A donor in a prolate valley and a parabolic well

The masses along x, y and z are 1, 1 and 10. In effective atomic units H = ½p_x² + ½p_y² + 0.05p_z² + 0.0005z² − 1/r. Enclose E, the second level with L_z = m = 1 and even parity under z → −z, in the 3D continuum.

Bounds are rounded outwards (lower ones down, upper ones up). Gaps and percentages come from the printed numbers.

Without the attraction the spectrum starts at E₀ = 0.005, the zero-point energy of the well.

Lowering every inverse mass to 0.1 and dropping the harmonic term leaves a Coulomb level with n = 3, so E ≥ −1/(2·0.1·3²) ≥ −0.55556.

To prove E ≥ ε, show that H − ε has at most one negative eigenvalue. For a share t of the kinetic energy, write H − ε = [t(p² + λ²)/2 − 1/r] + W. The bracket is diagonal in the Sturmians, which are Coulomb functions with the common exponent λ and ⟨1/r⟩ = 1. Its entries are tλn − 1, with n = radial nodes + ℓ + 1, so only the first few are negative. W is a sum of squares ‖Xψ‖². Projecting each Xψ on a few Sturmians can only lower it, and leaves a finite matrix (Bazley–Fox).

Take t = 0.1, λ = 1.75 and ε = −0.15313, so that W = 0.45(p_x² + p_y²) + 0.0005z² + 0.000005. Drop the last term, which is positive. Let c₁ to c₈ be ψ's coefficients on (nℓ) = 2p, 3p, 4p, 4f, 5p, 5f, 6p, 6f. The bracket is nonnegative on all others, and on these it gives
  −0.65c₁² − 0.475c₂² − 0.3c₃² − 0.3c₄² − 0.125c₅² − 0.125c₆² + 0.05c₇² + 0.05c₈².
Projected on n ≤ 4, the term in p_x² + p_y² adds
  1.225(c₁ + (3/7)c₂ − (2√10/35)c₃ + 0.3794c₄ − (3√5/70)c₅ + (6√30/245)c₆)²
  + 1.350(c₂ + (√10/10)c₃ − (√15/210)c₄ − (√5/10)c₅ + (2√30/35)c₆)²
  + 0.9450(c₃ − (√6/42)c₄ + (√2/2)c₅ − (2√3/21)c₆)²
  + 0.4500(c₄ + (√2/4)c₆)²
  + 0.3938(c₅)²
  + 0.3938(c₆)².
The term in z² adds
  2.799e-4(c₁ − (3/2)c₂ + (3√10/10)c₃ + (8√15/15)c₄ − (√5/10)c₅ − (2√30/15)c₆)²
  + 4.898e-4(c₂ − 1.897c₃ − 1.180c₄ + 1.342c₅ + 2.295c₆ − 0.3381c₇ − 0.8853c₈)².
The sum has the diagonal 0.575, 1.10, 0.822, 0.332, 0.821, 0.508, 0.0501, 0.0504. Eliminating c₈ down to c₁ gives the pivots 0.050, 0.050, 0.508, 0.727, 0.235, 0.293, −0.165, 0.494. With only one negative pivot, E ≥ −0.15313.

Now every square is projected on n ≤ N + 1 and ℓ ≤ max ℓ + 1. The upper bound is Rayleigh–Ritz's on n ≤ N, with its own λ, and both are checked in interval arithmetic.
N | max ℓ | functions | λ | t | lower | upper | gap/binding | seconds, given λ
3 | 2 | 2 | 1.7 | 0.099 | −0.149 | −0.056 | 0.98 | 0.05
4 | 3 | 4 | 1.6 | 0.099 | −0.129 | −0.060 | 0.73 | 0.07
6 | 5 | 9 | 1.6 | 0.085 | −0.109 | −0.078 | 0.33 | 0.05
8 | 7 | 16 | 1.2 | 0.099 | −0.0957 | −0.0860 | 0.10 | 0.06
11 | 10 | 30 | 1.2 | 0.099 | −0.0908 | −0.0887 | 0.022 | 0.06
15 | 14 | 56 | 1.5 | 0.08 | −0.089854 | −0.089676 | 0.0019 | 0.07
21 | 18 | 108 | 1.5 | 0.08 | −0.0897788 | −0.0897683 | 1.1e-4 | 0.08
29 | 22 | 198 | 2 | 0.046 | −0.08977479 | −0.08977410 | 7.3e-6 | 0.1
41 | 28 | 378 | 2 | 0.046 | −0.089774520 | −0.089774507 | 1.4e-7 | 0.3
The binding energy obeys 0.094774507 ≤ E₀ − E ≤ 0.094774520, and relative gaps use its lower end. The earlier lower bounds fall short of the best upper one by 491% (heaviest mass) and 67% (the worked projection).

At N = 21 and ε = −0.0897788, W = 0.46(p_x² + p_y²) + 0.01|p_z − 0.1iz|² + 0.0004z² + 0.0007788. Without the term in p_x² + p_y², the bound is −0.67; without |p_z − 0.1iz|², the bound is −0.0957; without z², the bound is −0.0934.

Keeping only the lowest angular momenta, at N = 21 and the same λ, with t searched afresh:
max ℓ | its weight in ψ at N = 41 (uncertified) | lower | upper
1 | 0.5896 | none found | −0.0570
3 | 0.2251 | −0.114 | −0.073
5 | 0.1222 | −0.101 | −0.0824
7 | 0.0447 | −0.0931 | −0.0869
9 | 0.0135 | −0.09065 | −0.08883

The best Ritz function's moments (uncertified) are ⟨1/r⟩ ≈ 0.196, ⟨x² + y²⟩ ≈ 41.3, ⟨z²⟩ ≈ 8.43, ⟨p_x² + p_y²⟩ ≈ 0.150 and ⟨p_z²⟩ ≈ 0.546.

Other levels, bounded the same way:
sector | level | lower | upper | level − E ≥ | ≤
m = 0, even in z | 1 | −0.922365 | −0.922342 | −0.832591 | −0.832567
m = 2, even in z | 1 | −0.068071 | −0.068069 | 0.021703 | 0.021706
m = 1, even in z | 1 | −0.173362 | −0.173360 | −0.083588 | −0.083585

Varying the coefficient of z²:
coefficient of z² | E₀ | binding at least | at most
0.00008 | 0.002 | 0.095557 | 0.095564
0.00032 | 0.004 | 0.095327 | 0.095337
0.0005 | 0.005 | 0.094774 | 0.094775
0.00128 | 0.008 | 0.091819 | 0.091820